The second heavy-hole miniband of a Ge/SiGe superlattice with five layers in 8.5 nm

At zero in-plane momentum, a heavy hole's envelope u(z) has H = −(d/dz) p (d/dz) + V, with p = (38.1/m) meV nm² for a relative mass m. These model layers repeat without end:

layer | material | d (nm) | V (meV) | m
1 | Si0.3Ge0.7 | 1.2 | 210 | 0.22
2 | Ge | 2 | 0 | 0.2
3 | Si0.15Ge0.85 | 0.8 | 100 | 0.21
4 | Si0.3Ge0.7 | 2 | 210 | 0.22
5 | Ge | 2.5 | 0 | 0.2

Enclose miniband 2 for all Bloch vectors, in meV.

All bounds are rounded outwards (lower ones down, upper ones up). Widths, gaps and percentages come from the printed bounds.

A free (Neumann) cut lets u jump, so it can only lower the levels. A hard (Dirichlet) one forces u = 0, and can only raise them. Neither leaves any dependence on the Bloch vector. Cutting all five interfaces leaves boxes with levels V + p(jπ/d)², from j = 0 if free and j = 1 if hard. Here p ≈ 173.182, 190.50, 181.43, 173.182, 190.50 and pπ²/d² ≈ 1187.0, 470.04, 2797.9, 427.31, 300.83. Rounded outwards, the free levels start 0, 0, 100 and the hard ones 301, 471, 638.

Cutting through the middles of layers 1 and 4 leaves two wells.

between layers | lowest free levels ≥ | lowest hard levels ≤
1 and 4 | 71.8, 243.3 | 127.4, 455.1
4 and 1 | 63.3, 247.6 | 124.5, 489.6

Sorted, these put miniband 2 in [71.8, 127.4] and miniband 3 above 243.3, which proves a gap between them.

Each level is certified by a count. A layer's solution with end values u and w gives ⟨H − E⟩ = a(u² + w²) − 2buw, where q = √(|E − V|/p), a = pq cot qd and b = pq/sin qd (hyperbolic if E < V). Adding these forms gives an exact Schur complement, a cyclic matrix in which neighbouring interfaces couple by −b (the last by +b if u is antiperiodic). So the levels below E number Σ ⌊qd/π⌋, over layers with E > V, plus that matrix's negative pivots (Wittrick–Williams).

By Floquet theory the bottom of miniband 2 is the second antiperiodic level. At E = 102.8, with p and q unrounded in the later columns:

layer | E − V | q | qd | a | b
1 | −107.2 | 0.7868 | 0.944 | 184.85 | 124.92
2 | 102.8 | 0.7346 | 1.469 | 14.27 | 140.67
3 | 2.8 | 0.1242 | 0.099 | 226.04 | 227.16
4 | −107.2 | 0.7868 | 1.574 | 148.49 | 59.03
5 | 102.8 | 0.7346 | 1.836 | −38.08 | 145.03

From the interface before layer 1, the diagonal is 146.77, 199.12, 240.31, 374.53, 110.41 and the corner entry 145.03. These rounded entries have pivots 147, 92.8, 27.1, −1532, 0.42, of the same signs as the exact ones, so the count is 0 + 1 = 1 and the bottom is above 102.8.

The top of miniband 2 is the second periodic level. At E = 125.7:

layer | E − V | q | qd | a | b
1 | −84.3 | 0.6977 | 0.837 | 176.561 | 128.742
2 | 125.7 | 0.8123 | 1.625 | −8.336 | 154.969
3 | 25.7 | 0.3764 | 0.301 | 219.891 | 230.249
4 | −84.3 | 0.6977 | 1.395 | 136.628 | 63.782
5 | 125.7 | 0.8123 | 2.031 | −76.662 | 172.693

From the interface before layer 1, the diagonal is 99.899, 168.225, 211.555, 356.519, 59.966 and the corner entry −172.693. These rounded entries have pivots 99.9, 2.3, −10174, 362, −0.36, of the same signs as the exact ones, so the count is 0 + 2 = 2 and the top is below 125.7.

Bisecting on the same count gives the levels for each choice of cut:

cut at | bottom ≥ | top ≤ | excess over the last row's width | time
every interface | 0 | 471 | 1963% | –
every barrier | 71.8 | 127.4 | 144% | 0.1 s
middle of layer 1 only | 79.2 | 126.4 | 107% | 37 ms on average
middle of layer 2 only | 85 | 238 | 570% | –
middle of layer 3 only | 95.7 | 165.6 | 206% | –
middle of layer 4 only | 102.84 | 125.97 | 1.3% | –
middle of layer 5 only | 86 | 245 | 596% | –
no cut | 102.84 | 125.67 | – | 29 ms

The free cut in layer 1 loses about 24 at the bottom. Adding γu² just after it and subtracting γu² just before it changes nothing in the uncut crystal, but makes the bound 101.83 at γ = 450, 102.84 at γ = 890 and 102.50 at γ = 1800 meV nm. These γ are chosen from the uncut crystal's edge state, as about half, once and twice its p(du/dz)/u ≈ 894 there.

With no cut, the bottom is also at most 102.85 and the top at least 125.66, so the width lies in [22.81, 22.83]. Miniband 1 ends in [78.07, 78.08], so the gap below lies in [24.76, 24.78]. Miniband 3 starts in [245.61, 245.62], so the gap above lies in [119.94, 119.96].